Whole electrons as constraints: quartet BeB as its bond stretches, (5e, 8o)

The bond length is set to r = 1.72, 2.5, 2.9 and 3.4 Å. At each point H is the Coulomb Hamiltonian of 5 electrons in the 8 active orbitals of a ⁴B₁ CASSCF/cc-pVDZ solution, with 2 inner orbitals (2 a₁) kept full. This finite model is defined by its integrals in double precision, and its lower bounds say nothing about the continuum.

The active orbitals are rotated to diagonalize their Löwdin population on one side of the bond, A (Be), assigned to A if that exceeds ½, and made natural within each side. At 3.4 Å, A has orbitals 1, 2 and 3 of these (C2v labels), where outer means beyond the valence shells:
1 (a₁): Be 2sσ
2 (b₁): Be 2pπ
3 (a₁): Be 2pσ
4 (a₁): B 2sσ
5 (a₁): B 2pσ
6 (b₁): B 2pπ
7 (b₂): B 2pπ
8 (b₂): outer B dπ

E(r) is H's lowest quartet eigenvalue, in millihartree (mEh) from −39.170 hartree, and the stretching energy is E(3.4 Å) − E(1.72 Å). Do the density-matrix lower bounds share out fractions of an electron, and what does it buy to forbid that?

Energy bounds are rounded outwards (lower ones down, upper ones up). The gaps and percentages that follow come from the printed numbers.

⟨H⟩ is linear in the one- and two-electron density matrices (the moments), so its minimum under conditions that every state obeys is a lower bound, here certified in interval arithmetic. The minimizing moments are called the optimum. With annihilators a, occupations n = a†a and their total N, ⟨B†B⟩ ≥ 0 for any linear combination B of monomials aa (D), a†a† (Q) or a†a (G). For aaa (T1) or a†aa (T2), the three-electron terms cancel in ⟨B†B + BB†⟩ ≥ 0. With S_z = S = 3/2, the sum rules are ⟨X(N↑ − 4)⟩ = ⟨X(N↓ − 1)⟩ = ⟨XS₊⟩ = 0 for X = 1 or a†a.

A count K, meaning a sum of occupations with integer coefficients, has integer eigenvalues, so ⟨(K − j)(K − j − 1)⟩ ≥ 0 for every whole j. This cut is linear in the moments. It says that if ⟨K⟩ has the fractional part f, then K's variance is at least f(1 − f), where G only asks for 0.

Full CI gives a numerically exact trial state Ψ, and a stretching energy of 84.094 mEh. Each lower bound below is followed by its gap to the trial energy, as a share of that. N_A counts the active electrons on A, and is listed by its mean and variance (rounded and uncertified).
r | E ≤ | N_A in Ψ | E ≥ by DQG | its N_A | E ≥ by DQG+T1+T2 | its N_A
1.72 Å | −0.125 | 2.399, 0.581 | −2.36 (2.7%) | 2.390, 0.569 | −0.133 (0.0095%) | 2.399, 0.581
2.5 Å | 35.316 | 2.028, 0.396 | 31.91 (4.1%) | 2.027, 0.376 | 35.279 (0.044%) | 2.028, 0.396
2.9 Å | 63.932 | 1.970, 0.287 | 60.48 (4.1%) | 1.980, 0.274 | 63.889 (0.051%) | 1.970, 0.287
3.4 Å | 83.969 | 2.005, 0.137 | 81.94 (2.4%) | 2.015, 0.137 | 83.938 (0.037%) | 2.005, 0.137
At 3.4 Å neither optimum clearly breaks the cut for N_A, but other counts can still be too sharp.

At 3.4 Å, Ψ has the leading weights |11021000⟩ 0.484, |10120100⟩ 0.297, |10021100⟩ 0.058, |11120000⟩ 0.041 (digits are occupations), and the mean occupations 1.02, 0.58, 0.41, 1.83, 0.65, 0.45, 0.06, 0.00. The DQG optimum has 1.03, 0.57, 0.41, 1.81, 0.64, 0.45, 0.09, 0.00. A search over coefficients 0 and ±1 now adds, at first one at a time, cuts that are violated by over 0.001 (n with no arrow counts both spins). Each line describes the optimum under the cuts above it, only the first few are shown, and a sum marked ≈ was taken before rounding. From DQG, each line's cut is the best of up to six tried.

From DQG, where E ≥ 81.94:
K = n₂↑ + n₆↑ − n₂↓ − n₆↓ has the mean 0.9870 and the variance 0.0062, below 0.9870×0.0130 = 0.0128 (in Ψ, 0.9995 and 0.0011). Imposing ⟨K(K − 1)⟩ ≥ 0 gains next to nothing.

At 2.5 Å, the orbitals are 1 [Be 2sσ, a₁], 2 [Be 2pσ, a₁], 3 [Be 2pπ, b₁], 4 [B 2sσ, a₁], 5 [B 2pπ, b₁], 6 [B 2pσ, a₁], 7 [B 2pπ, b₂] and 8 [outer B dπ, b₂], with the first 3 on A. Ψ has the leading weights |11021000⟩ 0.235, |10120100⟩ 0.136, |10021100⟩ 0.136, |11011100⟩ 0.126, and the mean occupations 1.08, 0.67, 0.28, 1.53, 0.74, 0.66, 0.04, 0.01. The DQG optimum has 1.08, 0.67, 0.28, 1.52, 0.72, 0.65, 0.08, 0.01.

From DQG, where E ≥ 31.91:
K = n₃↑ + n₅↑ − n₃↓ − n₅↓ has the mean 0.976 and the variance 0.011, below 0.976×0.024 = 0.023 (in Ψ, 0.997 and 0.007). Imposing ⟨K(K − 1)⟩ ≥ 0 gives E ≥ 32.09, with 5.3% of the gap closed.
K = n₁↑ + n₃↑ + n₅↑ − n₅↓ has the mean 1.9337 and the variance 0.0584, below 0.9337×0.0663 = 0.0619 (in Ψ, 1.9566 and 0.0450). Imposing ⟨(K − 1)(K − 2)⟩ ≥ 0 gives E ≥ 32.10, with 5.6% of the gap closed so far.

The lower bounds after up to 12 such cuts each, with the share of each gap that the cut for N_A alone closes, and that all of them close (– if the search found none violated by over 0.001 at the start, or there was no gap):
r | DQG and cuts | N_A alone | all cuts | DQG+T1+T2 and cuts | N_A alone | all cuts
1.72 Å | −2.22 (2.5%) | – | 6.3% | −0.133 (0.0095%) | – | –
2.5 Å | 32.11 (3.8%) | – | 5.9% | 35.279 (0.044%) | – | –
2.9 Å | 60.57 (4.0%) | – | 2.6% | 63.889 (0.051%) | – | –
3.4 Å | 81.94 (2.4%) | – | 0% | 83.938 (0.037%) | – | –

At 3.4 Å, DQG with cuts (3.8 s, the whole search included) is still looser than DQG+T1+T2 without (10 s). In this orbital space the stretching energy is at least 81.94 − (−0.125) = 82.065 mEh by DQG, and at least 83.938 − (−0.125) = 84.063 by DQG+T1+T2.